Heat-bath dynamics of the ferromagnetic Ising chain in a field

Each site of an infinite chain has a spin + or −. A configuration's weight has a factor 3 for each pair of equal neighbours and 6 for each + spin. At rate 1 each site is redrawn given all the others. Bound the generator's gap Δ in equilibrium.

All bounds are rounded outwards (lower ones down, upper ones up). The percentage width comes from the printed bounds, as does the percentage after “at least”, which is rounded down.

Minus the generator is H = Σhᵢ, with projectors hᵢ = 1 − (conditional average over site i). In each context, with a dot for that site, the odds of +:− are
54:1 in +·+
6:1 in +·− −·+
2:3 in −·−

Path coupling gives Δ ≥ κ if a one-site difference between two copies always heals faster, by κ, than it spreads. It spreads to a neighbour at the difference of that neighbour's two flip rates. The worst contexts, one for each net rate:
context | healing rate | spreading rates at offsets −1,1 | net
++·++ | 1 | 48/385, 48/385 | 289/385
++·+− | 1 | 48/385, 16/35 | 23/55
−+·+− | 1 | 16/35, 16/35 | 3/35
So Δ ≥ 3/35.

On 2 free sites (in parentheses) between fixed ones, the nonzero blocks of H are
+(++,+−,−+,−−)+: [[14,−7,−7,0], [−378,433,0,−55], [−378,0,433,−55], [0,−330,−330,660]]/385, eigenvalues 0, 337/385, 433/385, 2
+(++,+−,−+,−−)− (and 1 more with this spectrum): [[62,−55,−7,0], [−330,385,0,−55], [−378,0,609,−231], [0,−330,−154,484]]/385, characteristic polynomial x(x − 2)(13475x² − 26950x + 12707), eigenvalues 0, 0.761, 1.24, 2
−(++,+−,−+,−−)−: [[10,−5,−5,0], [−30,51,0,−21], [−30,0,51,−21], [0,−14,−14,28]]/35, eigenvalues 0, 19/35, 51/35, 2

On 3 free sites, the slowest blocks of H are
+(+++,++−,+−+,+−−,−++,−+−,−−+,−−−)− (and 1 more with this spectrum): [[69,−55,−7,0,−7,0,0,0], [−330,392,0,−55,0,−7,0,0], [−378,0,664,−231,0,0,−55,0], [0,−330,−154,539,0,0,0,−55], [−378,0,0,0,488,−55,−55,0], [0,−378,0,0,−330,939,0,−231], [0,0,−330,0,−330,0,891,−231], [0,0,0,−330,0,−154,−154,638]]/385, eigenvalues 0, 0.693, 1, 1.27, 1.56, …
−(+++,++−,+−+,+−−,−++,−+−,−−+,−−−)−: [[117,−55,−7,0,−55,0,0,0], [−330,440,0,−55,0,−55,0,0], [−378,0,840,−231,0,0,−231,0], [0,−330,−154,715,0,0,0,−231], [−330,0,0,0,440,−55,−55,0], [0,−330,0,0,−330,891,0,−231], [0,0,−154,0,−330,0,715,−231], [0,0,0,−154,0,−154,−154,462]]/385, eigenvalues 0, 0.540, 1, 1.29, 1.63, …

A short certificate, checked exactly, is M = {h₁,h₂} + ΣᵢΣ_P aᵢ(P) Pᵢ ≥ 0, where h = ΣP, with one projector P for each context:
context | a₁, a₂ | 1 − Σa
+·+, −·− | 0.3, 0.29 | 0.41
+·− | 0, 0.59 | 0.41
−·+ | 0.61, −0.02 | 0.41
The anticommutators have total weight 1 at distance 1, as in H², and farther terms commute and have products ≥ 0. So the translates of M add up to at most H² − 0.41H, and Δ ≥ 0.41.

The transfer matrix on +, − is [[18,1], [6,3]]. From x² − 21x + 48 = 0 its top eigenvalue is (21 + √249)/2, with left vector (1, 0.06498) and right (1, 0.3899). Unrounded, these give P(++) = 0.9546, P(+−) = 0.0207, P(−+) = 0.0207, P(−−) = 0.0040.

Upper bounds. A test function Σₓe^(ikx)uₓ gives Δ ≤ f/S, its Dirichlet form over its variance, per site. Below, [w] is 1 where the string w occurs and 0 elsewhere. For u = spin at k = 0, f sums probability × rate × |change|² over one direction of each move that contributes: +(−→+)+ 0.0173033 × 54/55 × 4; +(−→+)− 0.00337299 × 6/7 × 4; −(−→+)+ 0.00337299 × 6/7 × 4; −(−→+)− 0.000657510 × 2/5 × 4. S is the Fourier sum of the covariances at all distances, and both come from unrounded values. The best few distinct bounds from each length of string, with k the best multiple of π/2 or π/3 for each u:
u | mean | covariance at distance 0, 1, … | k | S | f | Δ ≤
spin | 0.951 | 0.0964, 0.0137, 0.00194 | 0 | 0.1283 | 0.09214 | 0.719
[++] | 0.955 | 0.0433, 0.0231, 0.00328 | 0 | 0.0971 | 0.0737 | 0.760
[+−] | 0.0207 | 0.0202, −0.000428, −0.0000607 | 0 | 0.0193 | 0.0173 | 0.897
[+++] | 0.934 | 0.0613, 0.0415, 0.0221 | 0 | 0.1959 | 0.1550 | 0.792
[++−] | 0.0202 | 0.0198, −0.000410, −0.000410 | 0 | 0.018055 | 0.016406 | 0.909
[++++] | 0.915 | 0.0781, 0.0587, 0.0398, 0.0212 | 0 | 0.3245 | 0.2639 | 0.814
Optimizing u on 2, 3, 4, 7, 9 sites (2, 4, 8, 64, 256 parameters, 0.6 s) gives Δ ≤ 0.7176, 0.71352, 0.713101, 0.713062, 0.713062 at k = 0.

Lower bounds. Let εₘ be the least nonzero level of m consecutive terms with the worst fixed boundary. Terms more than 1 apart commute, so their products are ≥ 0, and ‖h‖ ≤ 1. Squaring the block and adding its translates, as Knabe did, then gives Δ ≥ (mεₘ − 1)/(m − 1). Gosset and Mozgunov's weights j(m + 1 − j) on the terms give (75/77)(ε₈ − 1/15) at m = 8. More flexibly, a semidefinite program makes Σᵢⱼhᵢhⱼ/(m − |i − j|) − γΣhᵢ/m + Y⊗1 − 1⊗Y ≥ 0 on the block, where Y acts on the excited states of m − 1 terms, within each class of strings that they connect. Over all translates Y cancels and only distant products are missing, so H² ≥ γH and Δ ≥ γ.
m | largest matrix | εₘ ≥ | that boundary | Knabe | Gosset–Mozgunov | unknowns in Y | γ | seconds
2 | 4 | 19/35 | −…− | 3/35 | 3/35 | 4 | 0.420 | 0.02
3 | 8 | 0.5400 | −…− | 0.31 | 1/3 | 24 | 0.672 | 0.02
4 | 16 | 0.5867 | −…− | 0.448 | 0.460 | 112 | 0.7103 | 0.04
5 | 32 | 0.6233 | −…− | 0.529 | 0.525 | 480 | 0.71290 | 0.1
6 | 64 | 0.6430 | −…− | 0.5716 | 0.555 | 1984 | 0.713046 | 2
7 | 128 | 0.6529 | −…− | 0.595 | 0.569 | – | not run | 0.03
8 | 256 | 0.6580 | −…− | 0.609 | 0.575 | – | not run | 0.1

What mattered at m = 6. Each version of that inequality is limited by a worst block state (uncertified), whose products at distance 0, 1, … add up to about the best γ, in units of its energy. With Y = 0 it has 11, 21, 18, 18, 21, 11% of its energy on successive terms, whereas Y forces equal shares.
version | % of its energy in the leading contexts | products by distance | γ
Y = 0 | +·+: 34.2, +·−: 29.4, −·+: 29.4, −·−: 7.0 | 1.000, −0.441, 0.016, 0.001, 0.0001, ≈0 | 0.576
no products beyond distance 1 | +·−: 29, −·+: 29, −·−: 26, +·+: 16 | 1.000, −0.535 | 0.465
full | +·+: 68, +·−: 15, −·+: 15, −·−: 2 | 1.000, −0.297, 0.009, 0.001, 0.0001, ≈0 | 0.713046

So 0.713046 ≤ Δ ≤ 0.713062, a width of 0.0022% of the upper bound. The level ε₈ ≤ 0.6581, with 11, 20, 12, 7, 7, 12, 20, 11% of its energy on successive terms, lies at least 7.7% below Δ: the ends put it inside the bulk gap.